The occupation of 7σu in ICl₂⁻ from density matrices under an energy cap

ICl₂⁻ is linear, in the order Cl–I–Cl along z. It has Cl–I = 2.63 Å. Ĥ is the Coulomb Hamiltonian of 10 electrons (50 more are frozen) in 8 orbitals: 3πg⁴ 8σg² 4πu⁴ of Hartree–Fock (RHF) in def2-TZVP (whose core potential replaces a further 28 electrons, not counted in the labels), and the span of their 3 most occupied MP2 natural virtuals. Its rounded integrals define a finite-basis problem, not the continuum one. Energies are in mEh, with totals counted from E(RHF) = −1215.777 Eh. The Fock levels are 3πg −268, 8σg −225, 4πu −208, 7σu 253 and 4πg 648. Percentages are uncertified weights of vectors in excitations i → a of the RHF determinant (only the largest are listed).

ψ is the lowest of 178 ¹Ag states (in D₂h), and A is the occupation of 7σu, the number of electrons in that orbital. Operators are projected on these states. Enclose ⟨A⟩ in ψ by semidefinite programs over the 196 elements of the one- and two-electron density matrices, given the electron number N, the spin S and an upper bound U on the energy. Bounds are rounded outwards. Widths are taken from the printed bounds; other table entries, intermediate steps and diagnostics use unrounded values.

The one-electron matrix of A has the rounded eigenvalues 0 (×7), 1. Filling the unrounded ones from either end with 5 pairs gives A₋ = 0 ≤ A ≤ A₊ = 2. Every state has ⟨O†O⟩ ≥ 0 for O ~ aa (D), a†a† (Q) and a†a (G), and ⟨O†O + OO†⟩ ≥ 0 for aaa (T1) and a†aa (T2). For O ~ a†a that keep its spin and spatial symmetry, the eigenstate ψ also obeys 2 Brillouin equations ⟨[Ĥ, O]⟩ = 0 (B) and, being the lowest, stability, ⟨[O†, [Ĥ, O]]⟩ ≥ 0 (St). So ⟨A⟩ lies between the extremes of A over all density matrices that pass these tests and have ⟨Ĥ⟩ ≤ U; no gap is needed. With U = −20.50, from full CI, verified dual solutions give these intervals, whose widths are in units of 0.0319, the distance from RHF's 0 to the uncertified true 0.0319:
conditions | largest block | seconds | energy ≥ | ⟨A⟩ | width
D and occupations ≤ 2 | 10 | 0.10 | −3530 | [A₋, A₊] | 63
DQ | 10 | 0.16 | −82 | [A₋, 0.57] | 18
DQG | 12 | 0.26 | −22.5 | [0.014, 0.070] | 1.8
DQG + B | 12 | 0.25 | −22.5 | [0.014, 0.070] | 1.8
DQG + T1 + T2 | 74 | 3.5 | −20.550 | [0.0281, 0.0364] | 0.26
DQG + T1 + T2 + B | 74 | 3.5 | −20.550 | [0.0281, 0.0364] | 0.26

B removes under 3% of the DQG width. It cannot raise the energy bound, since the relaxed set is closed under orbital rotations. T1 and T2 take the distance from that bound to U from 2 to 0.05, for which a square-root law predicts a width of 0.056×√(0.05/2) ≈ 0.0089; it is 0.0083. Keeping occupations between 0 and 2, DQG + B gives [0.012, 0.080] without D, [0.00, 0.13] without Q and [A₋, 0.57] without G.

On states of this N and S, with the squares O†O sorted by O's spin, the DQG certificates read, with rounded multipliers, A − 0.014 ⪰ 0.00401(U − Ĥ) + squares, whose mean in ψ includes 44% from singlet G, 26% from singlet Q and 15% from triplet Q; and 0.070 − A ⪰ 0.0101(U − Ĥ) + squares, whose mean in ψ includes 50% from singlet G, 24% from singlet Q and 16% from triplet G. DQG's extreme one-electron density matrices (uncertified) differ most in:
element | of A | at the minimum | in ψ | at the maximum
7σu | 1 | 0.014 | 0.032 | 0.070
8σg | 0 | 1.987 | 1.970 | 1.944
4πu (one orbital) | 0 | 1.996 | 1.995 | 1.990
4πg (one orbital) | 0 | 0.006 | 0.006 | 0.008
The minimum has a violated doublet T2 condition, led by a†(3πg) a(4πu) a(4πg). The maximum has a violated doublet T2 condition, led by a†(4πg) a(4πu) a(4πg).

Looser caps give these intervals, beside the extremes over genuine states under the same cap:
cap U | all ¹Ag states (uncertified) | DQG | DQG + B | DQG + B + St
none | – | [A₋, A₊] | [A₋, A₊] | [A₋, A₊]
0 (RHF) | [0.00, 0.18] | [A₋, 0.21] | [A₋, 0.21] | [A₋, 0.21]
−20.0 (CISD) | [0.020, 0.047] | [0.012, 0.075] | [0.012, 0.075] | [0.012, 0.075]
−20.50 (full CI) | [0.0303, 0.0336] | [0.014, 0.070] | [0.014, 0.070] | [0.014, 0.070]